25 free fermions in a dodecomino

· A · · ·
· B C · ·
D E F G H
I J K · ·
L · · · ·

A to L are unit squares. Spinless fermions fill the lowest 25 levels λₙ of the continuum −∇² in their union, which has hard walls. Bound each level and the total energy. Do these levels obey Pólya's conjecture?

Bounds are rounded outwards (lower ones down, upper ones up), and the levels' ratios to Pólya's bound are rounded down. Gaps and percentages come from the printed bounds.

With area 12, the Li–Yau bound on the sum is 2π×25²/12 ≥ 327.2. Cutting the region into rectangles, and freeing each side that isn't entirely wall, lowers every level. A rectangle's levels are π² times the sum of (half-waves/length)² along x and y:

piece | size | hard on | levels/π²
AB | 1×2 | left, top | (1/2)² + (1/4)² = 5/16; (1/2)² + (3/4)² = 13/16; (1/2)² + (5/4)² = 29/16; (3/2)² + (1/4)² = 37/16; too high: (3/2)² + (3/4)² = 45/16
C | 1×1 | right, top | (1/2)² + (1/2)² = 1/2; (1/2)² + (3/2)² = 5/2; (3/2)² + (1/2)² = 5/2; too high: (3/2)² + (3/2)² = 9/2
DIL | 1×3 | left, bottom, top | (1/2)² + (1/3)² = 13/36; (1/2)² + (2/3)² = 25/36; (1/2)² + 1 = 5/4; (1/2)² + (4/3)² = 73/36; (3/2)² + (1/3)² = 85/36; too high: (3/2)² + (2/3)² = 97/36
EFJK | 2×2 | bottom | 0 + (1/4)² = 1/16; (1/2)² + (1/4)² = 5/16; 0 + (3/4)² = 9/16; (1/2)² + (3/4)² = 13/16; 1 + (1/4)² = 17/16; 0 + (5/4)² = 25/16; 1 + (3/4)² = 25/16; (1/2)² + (5/4)² = 29/16; (3/2)² + (1/4)² = 37/16; 1 + (5/4)² = 41/16; too high: (3/2)² + (3/4)² = 45/16
GH | 2×1 | right, bottom, top | (1/4)² + 1 = 17/16; (3/4)² + 1 = 25/16; (5/4)² + 1 = 41/16; too high: (1/4)² + 2² = 65/16

Hard partitions raise every level:

piece | size | levels/π²
A | 1×1 | 1 + 1 = 2; too high: 1 + 2² = 5
BCEFJK | 2×3 | (1/2)² + (1/3)² = 13/36; (1/2)² + (2/3)² = 25/36; 1 + (1/3)² = 10/9; (1/2)² + 1 = 5/4; 1 + (2/3)² = 13/9; 1 + 1 = 2; (1/2)² + (4/3)² = 73/36; (3/2)² + (1/3)² = 85/36; (3/2)² + (2/3)² = 97/36; 1 + (4/3)² = 25/9; (1/2)² + (5/3)² = 109/36; (3/2)² + 1 = 13/4; 1 + (5/3)² = 34/9; (3/2)² + (4/3)² = 145/36; 2² + (1/3)² = 37/9; too high: (1/2)² + 2² = 17/4
DIL | 1×3 | 1 + (1/3)² = 10/9; 1 + (2/3)² = 13/9; 1 + 1 = 2; 1 + (4/3)² = 25/9; 1 + (5/3)² = 34/9; 2² + (1/3)² = 37/9; too high: 2² + (2/3)² = 40/9
GH | 2×1 | (1/2)² + 1 = 5/4; 1 + 1 = 2; (3/2)² + 1 = 13/4; too high: (1/2)² + 2² = 17/4

Crouzeix–Raviart levels μₙ on triangles of diameter at most h give 1/λₙ ≤ 1/μₙ + (0.1893h)² (Liu). This proves λ₂₇ ≥ 38.3, which lets the Lehmann–Goerisch method turn 26 piecewise polynomial Ritz functions into lower bounds. Level by level, there are four lower bounds and two upper ones:

n | ≥ cut | ≥ enclosing 5×5 box | ≥ Liu | ≥ Lehmann | ≤ Ritz | ≤ partitioned
1 | 0.61 | 0.78 | 2.51 | 2.5346 | 2.5347 | 3.57
2 | 3.08 | 1.97 | 5.07 | 5.1076 | 5.1077 | 6.86
3 | 3.08 | 1.97 | 6.66 | 6.7075 | 6.7076 | 10.97
4 | 3.56 | 3.15 | 8.99 | 9.0716 | 9.0717 | 10.97
5 | 4.93 | 3.94 | 9.89 | 9.9688 | 9.9689 | 12.34
6 | 5.55 | 3.94 | 11.50 | 11.5831 | 11.5833 | 12.34
7 | 6.85 | 5.13 | 12.32 | 12.3952 | 12.3953 | 14.26
8 | 8.01 | 5.13 | 12.71 | 12.7951 | 12.7952 | 14.26
9 | 8.01 | 6.71 | 14.19 | 14.2887 | 14.2888 | 19.74
10 | 10.48 | 6.71 | 15.94 | 16.0756 | 16.0757 | 19.74
11 | 10.48 | 7.10 | 16.29 | 16.4039 | 16.4040 | 19.74
12 | 12.33 | 7.89 | 19.23 | 19.4276 | 19.4278 | 19.74
13 | 15.42 | 7.89 | 19.39 | 19.5692 | 19.5694 | 20.02
14 | 15.42 | 9.86 | 19.60 | 19.7392 | 19.7393 | 23.31
15 | 15.42 | 9.86 | 22.37 | 22.6058 | 22.6060 | 26.60
16 | 17.88 | 10.26 | 23.45 | 23.7327 | 23.7330 | 27.42
17 | 17.88 | 10.26 | 24.84 | 25.1191 | 25.1193 | 27.42
18 | 20.01 | 11.44 | 26.20 | 26.5258 | 26.5261 | 29.89
19 | 22.82 | 11.44 | 27.36 | 27.6794 | 27.6798 | 32.08
20 | 22.82 | 12.63 | 28.29 | 28.6619 | 28.6624 | 32.08
21 | 23.30 | 13.42 | 29.63 | 30.0516 | 30.0522 | 37.29
22 | 24.67 | 13.42 | 32.18 | 32.6442 | 32.6456 | 37.29
23 | 24.67 | 14.60 | 32.48 | 32.9234 | 32.9248 | 39.76
24 | 25.29 | 14.60 | 34.39 | 34.9341 | 34.9377 | 40.58
25 | 25.29 | 15.79 | 36.02 | 36.5841 | 36.5936 | 40.58

Below, bracketing sums the cut and partitioned columns, and the finer Liu row and the last row sum theirs. The other rows are separate runs. Rows with a polynomial degree use Lehmann–Goerisch and Ritz, on meshes that are plain or graded towards the re-entrant corners. Liu's totals are compared with the last upper bound.

method | size | total ≥ | total ≤ | gap/upper | time
bracketing | 5 and 4 pieces | 347 | 579 | 40% | –
Liu, h = 0.35 | 536 edges | 425.6 | – | 14% | 90 ms
Liu, h = 0.088 | 9056 edges | 491.5 | – | 1.1% | 1.9 s
degree 2 | 153 functions | no bound, as Ritz value 26 is 40.66 | 526.6 | – | 10 ms
degree 3 | 373 functions | 474 | 500 | 5.2% | 60 ms
degree 3, graded | 883 functions | 486 | 499 | 2.6% | 0.1 s
degree 5, graded | 4001 functions | 497.129 | 497.150 | 0.0042% | 0.5 s

Pólya's λₙ ≥ 4πn/12 holds for all 25: in order, the levels are at least 2.42, 2.43, 2.13, 2.16, 1.90, 1.84, 1.69, 1.52, 1.51, 1.53, 1.42, 1.54, 1.43, 1.34, 1.43, 1.41, 1.41, 1.40, 1.39, 1.36, 1.36, 1.41, 1.36, 1.38, 1.39 times as high. Summed, it would give 340.3, or 68% of the last upper bound.